A lower bound worked in full for H₂BNH with N–H1 at 1.2 Å, (3e, 3o)

The model geometry is planar Cs, with these bond lengths in Å: B–N 1.34; N–H1 1.00; B–H2 1.22; B–H3 1.21. Angles: H2–B–N 119°, H3–B–N 121°, H1–N–B 168°. Dihedral: H2–B–N–H1 0°. From there N–H1 is set to 1.2 Å, the pieces moving rigidly. H is the Coulomb Hamiltonian of 3 electrons in the 3 natural orbitals of a ²A′ CASSCF/def2-SVP solution, with 6 inner orbitals (5 a′, 1 a″) kept full.

Orbitals (Cs labels; main atomic weights):
1 (a′): σ(N–H1); N 2p 46%, H1 1s 36%
2 (a′): N 2p
3 (a′): σ*(N–H1); H1 1s 61%, N 2p 23%

With E_pq = Σ_σ a†_pσ a_qσ, and leaving out the constant energy of the nuclei and inner orbitals, H = Σ h_pq E_pq + ½ Σ (pq|rs)(E_pq E_rs − δ_qr E_ps). The integrals below, rounded to whole millihartrees (mEh), define this finite model, whose lower bounds say nothing about the continuum. Those not related to them by permutation symmetry are zero.
h₁₁ = −1942, h₂₂ = −1499, h₃₃ = −1189, h₁₂ = 17, h₁₃ = −199, h₂₃ = 3
(11|11) = 692, (22|22) = 635, (33|33) = 707, (11|22) = 527, (11|33) = 670, (22|33) = 507
(12|12) = 42, (13|13) = 186, (23|23) = 30
(11|12) = 1, (11|13) = 59, (11|23) = −5, (12|13) = −9, (12|22) = −16, (12|23) = 29, (12|33) = 8, (13|22) = 148, (13|23) = 13, (13|33) = 17, (22|23) = 4, (23|33) = −4

Enclose its lowest doublet energy E by a trial state and a certificate short enough to check.

Energy bounds are rounded outwards (lower ones down, upper ones up), and floors on eigenvalues and the certificate's constant are rounded down. Gaps come from the printed energies.

The determinant Φ with occupations |210⟩ has E₀ = 2h₁₁ + h₂₂ + (11|11) + 2(11|22) − (12|12) = −3679. These orthogonal functions have its spin:
E₃₁²Φ/2, with coupling to Φ (13|13) = 186, lies −2h₁₁ + 2h₃₃ − (11|11) + (33|33) − 2(11|22) + 2(22|33) + (12|12) − (23|23) = 1493 above it
E₂₁E₃₂Φ, with squared norm 2 and coupling to Φ −h₁₃ − (11|13) + 2(12|23) − (13|22) = 50
On Φ and these, H − E₀ has the lower triangle [0; 186, 1493; 50, 5, 1374]. The coefficients 1, −0.12, −0.03 give E ≤ −3679 − 24.8682/1.0162 ≤ −3703.47. Full CI, which is numerically exact, gives E ≤ −3704.594, so the correlation energy E₀ − E is 25.594 mEh.

On 3 electrons, H is a sum over pairs of K = (h + h′)/2 + v, where h and h′ act on the pair's two electrons and v is their repulsion. A doublet has on average 1.5 singlet and 1.5 triplet pairs. Each costs at least K's lowest eigenvalue for its spin (the D condition). The normalized pair 11 has 2×(−1942)/2 + 692 = −1250.0, and 12 has (−1942 − 1499)/2 + 527 ± 42. Here are K's blocks, as rounded lower triangles, each with a floor on its eigenvalues that was proved by exact elimination.
Singlet 11, 12, 13, 22, 23, 33: [−1250.0; 13.4, −1151.5; −57.3, −12.5, −709.5; 42.0, −10.6, 41.0, −864.0; −12.7, 77.5, 29.5, 7.8, −807.0; 186.0, 18.4, −116.7, 30.0, −3.5, −482.0] ≥ −1298.6
Triplet 12, 13, 23: [−1235.5; 5.5, −1081.5; −19.5, 3.5, −867.0] ≥ −1236.8
So E ≥ −1.5×1298.6 − 1.5×1236.8 = −3803.1, a gap of 385% of the correlation energy.

Holes give the Q condition. The full shell has the Fock elements F₁₁ = −1942 + 692 + 2×527 − 42 + 2×670 − 186 = 916, F₂₂ = −1499 + 635 + 2×527 − 42 + 2×507 − 30 = 1132, F₃₃ = −1189 + 707 + 2×670 − 186 + 2×507 − 30 = 1656, F₁₂ = 5, F₁₃ = 144 and F₂₃ = 2, and the energy tr(h + F) = −926. Its 3 holes have −F for h and the same repulsion, and form 1.5 singlet and 1.5 triplet pairs.
Singlet 11, 12, 13, 22, 23, 33: [−224.0; −2.1, −455.0; −18.4, −15.0, −430.0; 42.0, −26.2, 41.0, −497.0; −12.7, 105.0, 18.5, 4.2, −857.0; 186.0, 18.4, −77.8, 30.0, −7.1, −949.0] ≥ −1004.9
Triplet 12, 13, 23: [−539.0; 3.0, −802.0; −47.0, −7.5, −917.0] ≥ −923.2
So E ≥ −926 − 1.5×1004.9 − 1.5×923.2 ≥ −3818.2, a gap of 444%.

Subtracting squares first does better. Let γ_pq = ⟨E_pq⟩ and Γ_pq,rs = Σ_στ ⟨a†_pσ a†_qτ a_sτ a_rσ⟩ = Γ_qp,sr = Γ_rs,pq in a real state, so that ⟨H⟩ = Σ h_pq γ_pq + ½ Σ (pr|qs) Γ_pq,rs. ‖B‖² is ⟨B†B⟩ summed over any spin components, P†_pq = a†_p↑a†_q↓ + a†_q↑a†_p↓ (one term if p = q), and σ_pq = a†_p σ a_q with Pauli's matrices.
s₁ = ‖P†₁₃ − 0.24P†₁₁ − 0.05P†₁₂ − 0.03P†₃₃‖² = 2.0635 − 1.0601γ₁₁ − 0.0025γ₂₂ − 1.0009γ₃₃ − 0.024γ₁₂ + 0.54γ₁₃ + 0.1γ₂₃ + 0.0288Γ₁₁,₁₁ + 0.0025Γ₁₂,₁₂ + 0.0025Γ₁₂,₂₁ + Γ₁₃,₁₃ + Γ₁₃,₃₁ + 0.00045Γ₃₃,₃₃ + 0.024Γ₁₁,₁₂ − 0.48Γ₁₁,₁₃ + 0.0072Γ₁₁,₃₃ − 0.1Γ₁₂,₁₃ − 0.1Γ₁₂,₃₁ + 0.003Γ₁₂,₃₃ − 0.06Γ₁₃,₃₃
s₂ = ‖P†₁₁ + 0.98P†₁₂ + 0.3P†₁₃ + 0.15P†₃₃‖² = 3.1233 − 2.0504γ₁₁ − 0.9604γ₂₂ − 0.1125γ₃₃ − 1.96γ₁₂ − 0.69γ₁₃ − 0.588γ₂₃ + 0.5Γ₁₁,₁₁ + 0.9604Γ₁₂,₁₂ + 0.9604Γ₁₂,₂₁ + 0.09Γ₁₃,₁₃ + 0.09Γ₁₃,₃₁ + 0.01125Γ₃₃,₃₃ + 1.96Γ₁₁,₁₂ + 0.6Γ₁₁,₁₃ + 0.15Γ₁₁,₃₃ + 0.588Γ₁₂,₁₃ + 0.588Γ₁₂,₃₁ + 0.294Γ₁₂,₃₃ + 0.09Γ₁₃,₃₃
s₃ = ‖σ₁₃ − 0.12σ₃₁ − 0.07σ₂₂ + 0.03σ₂₁‖² = 0.0459γ₁₁ + 0.0147γ₂₂ + 3γ₃₃ − 0.0126γ₁₂ − 0.0018Γ₁₂,₁₂ − 0.0009Γ₁₂,₂₁ − 2.0288Γ₁₃,₁₃ − 1.0144Γ₁₃,₃₁ − 0.0147Γ₂₂,₂₂ − 0.18Γ₁₁,₂₃ + 0.72Γ₁₁,₃₃ + 0.0144Γ₁₂,₁₃ + 0.0126Γ₁₂,₂₂ + 0.2464Γ₁₂,₂₃ + 0.0072Γ₁₂,₃₁ + 0.1232Γ₁₂,₃₂
s₄ = ‖P†₂₂ + 0.55P†₁₁ + 0.07P†₃₃‖² = 1.3074 − 0.3025γ₁₁ − γ₂₂ − 0.0049γ₃₃ + 0.15125Γ₁₁,₁₁ + 0.5Γ₂₂,₂₂ + 0.00245Γ₃₃,₃₃ + 0.55Γ₁₁,₂₂ + 0.0385Γ₁₁,₃₃ + 0.07Γ₂₂,₃₃
s₅ = ‖σ₁₃ − 0.12σ₃₁ − 0.07σ₂₂ − 0.03σ₃₂‖² = 0.0432γ₁₁ + 0.0174γ₂₂ + 3γ₃₃ + 0.0216γ₁₂ − 2.0288Γ₁₃,₁₃ − 1.0144Γ₁₃,₃₁ − 0.0147Γ₂₂,₂₂ − 0.0018Γ₂₃,₂₃ − 0.0009Γ₂₃,₃₂ + 0.72Γ₁₁,₃₃ + 0.2464Γ₁₂,₂₃ + 0.1232Γ₁₂,₃₂ + 0.18Γ₁₂,₃₃ − 0.0144Γ₁₃,₂₃ − 0.0072Γ₁₃,₃₂ − 0.0126Γ₂₂,₂₃

In ⟨H⟩ − 264.3s₁ − 15s₂ − 108.1s₃ − 65.1s₄ − 113s₅, these coefficients change:
constant: −2.0635×264.3 − 3.1233×15 − 1.3074×65.1 ≥ −677.35
γ₁₁: −1942 + 1.0601×264.3 + 2.0504×15 − 0.0459×108.1 + 0.3025×65.1 − 0.0432×113 ≈ −1621.21
γ₂₂: −1499 + 0.0025×264.3 + 0.9604×15 − 0.0147×108.1 + 65.1 − 0.0174×113 ≈ −1422.39
γ₃₃: −1189 + 1.0009×264.3 + 0.1125×15 − 3×108.1 + 0.0049×65.1 − 3×113 ≈ −1585.76
γ₁₂: 34 + 0.024×264.3 + 1.96×15 + 0.0126×108.1 − 0.0216×113 ≈ 68.66
γ₁₃: −398 − 0.54×264.3 + 0.69×15 ≈ −530.37
γ₂₃: 6 − 0.1×264.3 + 0.588×15 = −11.61
Γ₁₁,₁₁: 346 − 0.0288×264.3 − 0.5×15 − 0.15125×65.1 ≈ 321.04
Γ₁₂,₁₂: 527 − 0.0025×264.3 − 0.9604×15 + 0.0018×108.1 ≈ 512.13
Γ₁₂,₂₁: 42 − 0.0025×264.3 − 0.9604×15 + 0.0009×108.1 ≈ 27.03
Γ₁₃,₁₃: 670 − 264.3 − 0.09×15 + 2.0288×108.1 + 2.0288×113 ≈ 852.92
Γ₁₃,₃₁: 186 − 264.3 − 0.09×15 + 1.0144×108.1 + 1.0144×113 ≈ 144.63
Γ₂₂,₂₂: 317.5 + 0.0147×108.1 − 0.5×65.1 + 0.0147×113 ≈ 288.2
Γ₂₃,₂₃: 507 + 0.0018×113 ≈ 507.2
Γ₂₃,₃₂: 30 + 0.0009×113 ≈ 30.1
Γ₃₃,₃₃: 353.5 − 0.00045×264.3 − 0.01125×15 − 0.00245×65.1 ≈ 353.05
Γ₁₁,₁₂: 2 − 0.024×264.3 − 1.96×15 ≈ −33.74
Γ₁₁,₁₃: 118 + 0.48×264.3 − 0.6×15 ≈ 235.86
Γ₁₁,₂₂: 42 − 0.55×65.1 ≈ 6.2
Γ₁₁,₂₃: −18 + 0.18×108.1 ≈ 1.46
Γ₁₁,₃₃: 186 − 0.0072×264.3 − 0.15×15 − 0.72×108.1 − 0.0385×65.1 − 0.72×113 ≈ 20.15
Γ₁₂,₁₃: −10 + 0.1×264.3 − 0.588×15 − 0.0144×108.1 ≈ 6.05
Γ₁₂,₂₂: −32 − 0.0126×108.1 ≈ −33.36
Γ₁₂,₂₃: 58 − 0.2464×108.1 − 0.2464×113 ≈ 3.52
Γ₁₂,₃₁: −18 + 0.1×264.3 − 0.588×15 − 0.0072×108.1 ≈ −1.17
Γ₁₂,₃₂: 296 − 0.1232×108.1 − 0.1232×113 ≈ 268.76
Γ₁₂,₃₃: 26 − 0.003×264.3 − 0.294×15 − 0.18×113 ≈ 0.46
Γ₁₃,₂₃: 16 + 0.0144×113 ≈ 17.63
Γ₁₃,₃₂: 26 + 0.0072×113 ≈ 26.81
Γ₁₃,₃₃: 34 + 0.06×264.3 − 0.09×15 ≈ 48.51
Γ₂₂,₂₃: 8 + 0.0126×113 ≈ 9.42
Γ₂₂,₃₃: 30 − 0.07×65.1 ≈ 25.44
Sharing each, unrounded, among its equal moments gives new integrals, and a new K.
Singlet 11, 12, 13, 22, 23, 33: [−979.13; 0.42, −982.64; −20.73, −0.46, −605.93; 6.20, 0.69, 41.01, −845.99; 1.03, 3.55, 39.39, 2.56, −966.77; 20.15, 0.32, −153.21, 25.44, −9.76, −879.65] ≥ −983.81
Triplet 12, 13, 23: [−1036.70; 0.71, −895.20; −0.03, 12.57, −1026.97] ≥ −1036.71
So E ≥ −677.35 − 1.5×983.81 − 1.5×1036.71 = −3708.13, a gap of 14%, and with the short trial state −3708.13 ≤ E ≤ −3703.47.

What each square buys, with the weights optimized afresh each time:
square | E ≥ with those up to it | E ≥ with all but it
s₁ | −3747.8 | −3774.6
s₂ | −3732.5 | −3723.7
s₃ | −3720.5 | −3713.5
s₄ | −3714.1 | −3719.3
s₅ | −3708.1 | −3714.1

A semidefinite program over all squares of aa, a†a† and a†a (DQG) certifies −3705.430 (a gap of 3.3%, in 0.01 s). Adding T1 and T2′, the sums of two squares of cubic operators whose three-electron terms cancel, gives −3704.595 (exact but for rounding).